Quantum bond vibrations in a C₁₉H₁₃ skeleton with three six-membered rings and one seven-membered ring

In a Su–Schrieffer–Heeger model without Coulomb terms, 19 π electrons in all, each of spin ½, move on 19 carbon atoms, bonded along 1–2–3–4–5–6–7–8–9–10–1, 3–8, 4–19–18–17–16–15–5, 6–14–13–12–11–7. The one-electron matrix h has −t on each of the 22 bonds, and each t is the coordinate of its own untruncated oscillator, with the potential (t − 1)²/κ and the quantum ω. In units of an unstrained bond's hopping, κ = 0.5 and ω = 0.05. Enclose the ground energy E, counted from the free oscillators' zero-point energy.

Bounds are rounded outwards (lower ones down, upper ones up), and both terms of a bond's energy are rounded so as to lower it. The tables' gaps come from the printed numbers.

At t = 1, det(x + h) = (x − 1)(x + 1)(x⁷ + 2x⁶ − 7x⁵ − 12x⁴ + 14x³ + 18x² − 8x − 5)(x¹⁰ − 2x⁹ − 10x⁸ + 18x⁷ + 35x⁶ − 54x⁵ − 52x⁴ + 61x³ + 34x² − 21x − 8). The occupied Hückel levels are −2.527, −1.973, −1.973, −1.468, −1.372, −1.308, −1.000, −0.782, −0.746, 0.326, the last singly, which give −25.972. A Lewis structure that doubles 1–10, 3–4, 5–15, 6–14, 7–11, 8–9, 12–13, 16–17, 18–19, at t = 1.5, gives E ≤ −9·2.5 = −22.5.

At any geometry the electrons' energy is at least −tr|X|, with X = h − μ, and tr|X| ≤ tr(A + XA⁻¹X)/2 for every matrix A > 0. That is quadratic in the t's, so H lies above a set of softened harmonic oscillators. For μ = 0 and a diagonal A, each atom adds −A/2. A bond gains −ct², with c the mean of 1/A on its two atoms, and its ground energy is −c/(1 − κc) + (ω/2)(√(1 − κc) − 1).
A = 2, as in McClelland's bound, gives E ≥ −19·1 − 22(0.6667 + 0.0034) = −33.7422. Better, take A = 1.9 on the 13 atoms with two bonds and 2.3 on the six atoms with three bonds:
ten bonds of type 2–2: c = 10/19, 1 − κc = 14/19, energy −0.7143 − 0.0036
six bonds of type 2–3: c = 210/437, 1 − κc = 332/437, energy −0.6326 − 0.0033
six bonds of type 3–3: c = 10/23, 1 − κc = 18/23, energy −0.5556 − 0.0029
So E ≥ −(13·1.9 + 6·2.3)/2 − 10·0.7179 − 6·0.6359 − 6·0.5585 = −33.5954.

From above, relaxing the bonds to t = 1 + κp, with p the bond order, moves the levels to −3.22, −2.58, −2.56, −1.91, −1.78, −1.70, −1.33, −1.03, −0.99, 0.39, at an elastic cost of 3.923. From the unrounded levels, that determinant gives E ≤ −29.887, and mixing in states with one phonon and one electron–hole pair gives E ≤ −29.921 (30 ms). The tables give upper minus lower bound relative to the upper bound's gain over Hückel, here 3.949. The choice A = |X|, with μ at the Fermi level, makes the inequality exact at one geometry, but here μ lies on the half-filled level, so |X| is singular. The first two rows are worked above, and the last bound is a separate certificate with a full matrix A.
A | E ≥ | gap
a number | −33.7422 | 97%
by number of bonds | −33.5954 | 93%
optimized (0.1 s) | −30.182 | 6.6%

The optimized A leaves frequencies of 0.12 to 0.88 times ω. Against the determinant it loses 0.295, 45% of that in the potential's minimum and 55% in zero-point energy, while the phonon admixture gains 0.034. Uncertified:
bonds | relaxed t | mean t in the lower bound
1–2, 13–14 | 1.36 | 1.35
1–10, 12–13 | 1.30 | 1.31
2–3, 6–14 | 1.29 | 1.29
3–4, 5–6 | 1.23 | 1.23
3–8, 6–7 | 1.27 | 1.27
4–5 | 1.31 | 1.27
4–19, 5–15 | 1.23 | 1.26
7–8 | 1.22 | 1.21
7–11, 8–9, 16–17, 17–18 | 1.29 | 1.30
9–10, 11–12 | 1.35 | 1.35
15–16, 18–19 | 1.36 | 1.33

one change | range of relaxed t | E ≥, optimized A | E ≤ | gap
ω = 0.03 | as above | −30.116 | −29.908 | 5.3%
ω = 0.3 | as above | −30.858 | −30.051 | 20%
ω = 0.5 | as above | −31.308 | −30.134 | 28%
ω = 1 | as above | −32.317 | −30.295 | 47%
κ = 0.1 | 1.05 to 1.07 | −26.845 | −26.762 | 11%
κ = 0.2 | 1.09 to 1.14 | −27.684 | −27.552 | 8.4%
κ = 0.3 | 1.13 to 1.21 | −28.518 | −28.342 | 7.4%
κ = 1.2 | 1.46 to 1.99 | −36.045 | −35.461 | 6.2%
κ = 1.5 | 1.54 to 2.27 | −38.578 | −37.853 | 6.1%